Handy–Bessis bounds for the potential 0.5/r⁶ + 2/r + 2r² (three dimensions, ℓ = 1)

A particle in three dimensions has H = ½p² + V(r), with V = 0.5/r⁶ + 2/r + 2r² and ħ = m = 1. Its angular momentum is ℓ = 1. Bound the lowest level of this sector, E₀.

Bounds, including derived ones, are rounded outwards (lower ones down, upper ones up). Widths come from the printed numbers.

The reduced radial function u obeys −0.5u″ + Uu = Eu, with U = 0.5r⁻⁶ + r⁻² + 2r⁻¹ + 2r², and vanishes at the origin faster than any power. The lowest state has no node, so μₜ = ∫rᵗu dr are the moments of a positive measure. For a test function h, (H − E)h = R with
  R = −0.5h″ + (2r² + 2r⁻¹ + r⁻² + 0.5r⁻⁶ − E)h.
At E = E₀, ∫Ru dr = 0. Taking h = rᵗ for any integer t gives
  2μₜ₊₂ − Eμₜ + 2μₜ₋₁ − 0.5(t + 1)(t − 2)μₜ₋₂ + 0.5μₜ₋₆ = 0
With μ₀ = 1, in terms of E, μ₁, μ₋₁, μ₂, μ₋₂, μ₃, μ₋₃ and μ₋₄,
  μ₋₆ = 2E − 4μ₋₁ − 4μ₂ − 2μ₋₂
  μ₋₇ = −4μ₁ + 2Eμ₋₁ − 4μ₋₂
  μ₋₅ = −4 + 2Eμ₁ − 2μ₋₁ − 4μ₃
  μ₋₈ = −4 + 2Eμ₋₂ − 4μ₋₃ + 4μ₋₄

Their Hankel matrix must be positive, also when weighted by r. Where that fails, some h has R > 0, which the integral above forbids at E₀. At E = 6.8,
  h = r³ − 6r² + 11.4r − 6.9 + 1.4r⁻¹
  h″ = 6r − 12 + 2.8r⁻³
  R = 2r⁵ − 12r⁴ + 16r³ + 29r² − 88.72r + 69.72 − 11.92r⁻¹ − 4.1r⁻² + 0.5r⁻³ − 3r⁻⁴ + 5.7r⁻⁵ − 3.45r⁻⁶ + 0.7r⁻⁷
R is positive for r > 0, with minimum 0.15 at r ≈ 1.20. As h > 0 too, the local energy E + R/h exceeds E, and E₀ > 6.8 (Barta).
At E = 8.8,
  h = r⁴ − 10r³ + 37.4r² − 64r + 50.4 − 18.2r⁻¹ + 2.5r⁻²
  h″ = 12r² − 60r + 74.8 − 36.4r⁻³ + 15r⁻⁴
  R = 2r⁶ − 20r⁵ + 66r⁴ − 38r³ − 253.32r² + 621.6r − 566.52 + 196.96r⁻¹ − 7.5r⁻² + 13.7r⁻⁴ − 32r⁻⁵ + 25.2r⁻⁶ − 9.1r⁻⁷ + 1.25r⁻⁸
R is positive for r > 0, with minimum 0.14 at r ≈ 0.919. Here h changes sign at r ≈ 0.625 and 2.39. Kept only where h < 0, so that hR < 0, the test function is a trial state of energy below E, so E₀ < 8.8.
The table has the best bounds found as more moments are used, each with an exactly checked h. Diagonalization guides the search for E. The interval's width is relative to the first excitation energy in this sector, E₁ − E₀ ≈ 4.32.

moments | matrix size | E₀ | width | seconds
r⁻⁵ to r³ | 5 | ≥ 5.3 | — | 0.03
r⁻⁶ to r⁴ | 6 | ≥ 5.3 | — | 0.03
r⁻⁷ to r⁵ | 7 | ≥ 7.0 | — | 0.03
r⁻⁸ to r⁶ | 8 | [7.0, 8.5] | 0.35 | 0.05
r⁻⁹ to r⁷ | 9 | [7.49, 8.18] | 0.16 | 0.06
r⁻¹¹ to r⁹ | 11 | [7.68, 7.763] | 0.019 | 0.09
r⁻¹³ to r¹¹ | 13 | [7.741, 7.7520] | 0.0025 | 0.1
r⁻¹⁵ to r¹³ | 15 | [7.74683, 7.7480] | 2.7×10⁻⁴ | 0.2
r⁻¹⁷ to r¹⁵ | 17 | [7.74695, 7.74709] | 3.2×10⁻⁵ | 0.4
r⁻²¹ to r¹⁹ | 21 | [7.7470246, 7.7470264] | 4.2×10⁻⁷ | 0.8

With moments from r⁻¹¹ to r⁹: without the matrix weighted by r, only E₀ ≥ 6.6 is found.

E₀ is concave in the coefficient of r² in V, with slope ⟨r²⟩. The same method gives E₀ ≥ 7.5523425 at 1.9 and E₀ ≥ 7.937605 at 2.1. The chords to E₀ ≤ 7.7470264 at 2 put ⟨r²⟩ in [1.905, 1.947], and diagonalization gives 1.926.

Let E* be the lowest level for ℓ = 2. With test functions h,
  R = −0.5h″ + (2r² + 2r⁻¹ + 3r⁻² + 0.5r⁻⁶ − E)h
  2μₜ₊₂ − Eμₜ + 2μₜ₋₁ − 0.5(t + 2)(t − 3)μₜ₋₂ + 0.5μₜ₋₆ = 0
  μ₋₆ = 2E − 4μ₋₁ − 4μ₂ − 6μ₋₂
  μ₋₇ = −4μ₁ + 2Eμ₋₁ − 4μ₋₂ − 4μ₋₃
  μ₋₅ = −4 + 2Eμ₁ − 6μ₋₁ − 4μ₃
At E = 8,
  h = r³ − 6r² + 11.5r − 7.1 + 1.5r⁻¹
  h″ = 6r − 12 + 3r⁻³
  R = 2r⁵ − 12r⁴ + 15r³ + 35.8r² − 101r + 67.8 + 8.3r⁻¹ − 18.3r⁻² + 3.5r⁻³ − 3r⁻⁴ + 5.75r⁻⁵ − 3.55r⁻⁶ + 0.75r⁻⁷
R is positive for r > 0, with minimum 0.13 at r ≈ 1.35. Also h > 0, so E* > 8.
At E = 10.5,
  h = r⁴ − 10r³ + 38r² − 67r + 54.84 − 20.7r⁻¹ + 3r⁻²
  h″ = 12r² − 60r + 76 − 41.4r⁻³ + 18r⁻⁴
  R = 2r⁶ − 20r⁵ + 65.5r⁴ − 27r³ − 312.32r² + 738.1r − 627.82 + 126.03r⁻¹ + 92.12r⁻² − 40.4r⁻³ + 19r⁻⁴ − 33.5r⁻⁵ + 27.42r⁻⁶ − 10.35r⁻⁷ + 1.5r⁻⁸
R is positive for r > 0, with minimum 0.040 at r ≈ 0.912. Here h changes sign at r ≈ 0.665 and 2.68, so E* < 10.5.
Moments from r⁻²¹ to r¹⁹ put E* in [8.9917664, 8.9917695], and E* − E₀ in [1.2447400, 1.2447449].